Electron capture from hydrogen (n = 2) into P¹⁴⁺ (n = 19)

An electron in ℝ³ has H = −½Δ − 15/r_A − 1/r_B in atomic units, with A and B fixed R apart. In ξ = (r_A+r_B)/R and η = (r_B−r_A)/R, the level 19xπ of PH¹⁵⁺ has axial angular momentum m = 1, no node in ξ and 17 nodes in η, and 20yπ has one more in η (the names are those of the united atom). How close do their energies E come for 60 ≤ R ≤ 80?

Bounds are rounded outwards (lower ones down, upper ones up). Percentages and the tables' bounds on the gap come from the printed numbers.

A's n = 19 parabolic state with n₁ = 0, n₂ = 17 has E ≈ −0.3116 − 1/R − 323/(10R²) − 1102/R³, and B's n = 2 state with n₂ = 0 has E ≈ −1/8 − 15/R + 90/R³. To order 1/R these uncertified curves meet at 14/(539/2888) = 75.0, and with all their terms at 71.3. Their combinations have 17 + 0 = 17 or 18 nodes in η.

With E = −2p²/R², 2r_Ar_B(H−E) is the sum of X = −∂(ξ²−1)∂ + 1/(ξ²−1) + p²(ξ²−1) − 16Rξ on ξ > 1 and Y = −∂(1−η²)∂ + 1/(1−η²) + p²(1−η²) − 14Rη on |η| < 1. Both levels use X's lowest eigenvalue α, with Y's 18th or 19th β. Those never coincide, so 19xπ and 20yπ can't cross. As α + β grows with p and vanishes at a level, the level is above a trial energy exactly when α + β > 0 there. On Laguerre and Legendre series, X and Y are diagonal plus a sum of squares. Dropping the squares beyond a cut gives exact floors under α and β, and zeroing the coefficients beyond it gives ceilings.
At R = 70.225 and p = 28.915, 19xπ has α ≤ −1052.78 and β ≤ 1052.70, so α + β ≤ −0.08, and 20yπ has α ≥ −1052.79 and β ≥ 1052.81, so α + β ≥ 0.02. In Y, 836.1(1−η²) − 983.2η crests at η = −0.59 with the value 1125.1, 72.4 above 19xπ's β ≈ 1052.7, so the electron has to tunnel from B to A.

At 70.225, cuts at N Laguerre and L Legendre terms give:
N | L | 19xπ | 20yπ | apart by at least | time
3 | 38 | [−0.618, −0.338] | [−0.567, −0.313] | overlap | 30 ms
4 | 41 | [−0.462, −0.339] | [−0.412, −0.326] | overlap | 30 ms
4 | 45 | [−0.3446, −0.3390] | [−0.3399, −0.3371] | overlap | 30 ms
4 | 49 | [−0.33989, −0.33912] | [−0.33946, −0.33901] | overlap | 30 ms
5 | 53 | [−0.339152, −0.339146] | [−0.339051, −0.339045] | 0.000095 | 30 ms
6 | 53 | [−0.339148, −0.339147] | [−0.339047, −0.339046] | 0.0001 | 30 ms

From 60 to 80 the two trade places. The last column has each one's probability (uncertified) of being on B's side of the crest in Y's potential.
R | 19xπ | 20yπ | gap ≤ | on B
60 | [−0.377, −0.376] | [−0.352, −0.351] | 0.026 | 0.99, 0.04
70.1 | [−0.33949, −0.33948] | [−0.33919, −0.33918] | 0.00031 | 0.97, 0.03
70.19 | [−0.33923, −0.33922] | [−0.33911, −0.33910] | 0.00013 | 0.80, 0.20
70.225 | [−0.3391471, −0.3391470] | [−0.3390462, −0.3390461] | 0.000101 | 0.48, 0.52
70.25 | [−0.33911, −0.33910] | [−0.33899, −0.33898] | 0.00013 | 0.24, 0.76
70.3 | [−0.33906, −0.33905] | [−0.33886, −0.33885] | 0.00021 | 0.06, 0.94
80 | [−0.334, −0.333] | [−0.313, −0.312] | 0.022 | <0.01, >0.99

A table says nothing between its rows, but the product RE falls as R grows, by the virial theorem. So on a stretch [x, y] the gap is at least (y × 20yπ's floor at y − x × 19xπ's ceiling at x)/y. For instance,
on [75.7, 80], (75.7×0.335 − 80×0.313)/80 ≥ 0.00399;
on [73.3, 75.7], (73.3×0.336 − 75.7×0.324)/75.7 ≥ 0.00134;
on [72, 73.3], (72×0.3377 − 73.3×0.3301)/73.3 ≥ 0.00161;
on [70.226, 70.237], (70.226×0.339145 − 70.237×0.339021)/70.237 ≥ 7.08×10⁻⁵;
on [70.215, 70.226], (70.215×0.339167 − 70.226×0.339045)/70.226 ≥ 6.88×10⁻⁵;
on [70.203, 70.215], (70.203×0.339195 − 70.215×0.339065)/70.215 ≥ 7.20×10⁻⁵;
on [64.2, 67.2], (64.2×0.3594 − 67.2×0.3418)/67.2 ≥ 0.00155;
on [60, 64.2], (60×0.376 − 64.2×0.346)/64.2 ≥ 0.00540.
25 stretches prove a gap of at least 6.00×10⁻⁵, 41 stretches (2.3 s) prove 9.30×10⁻⁵, and 68 stretches (3.6 s) prove 9.90×10⁻⁵. So the least gap is in [9.90×10⁻⁵, 0.000101], which fixes it to 2.0%; its top end is 0.081% of hydrogen's n = 2 binding energy.

The slopes of the two series differ by 14/R² − 64.6/R³ − 3577/R⁴ = 0.00251 at R = 70.2. With that, Landau–Zener theory (no bound) gives even odds of capture in one passage at the radial speed π(0.000101)²/(2 ln 2 × 0.00251) = 9.2×10⁻⁶.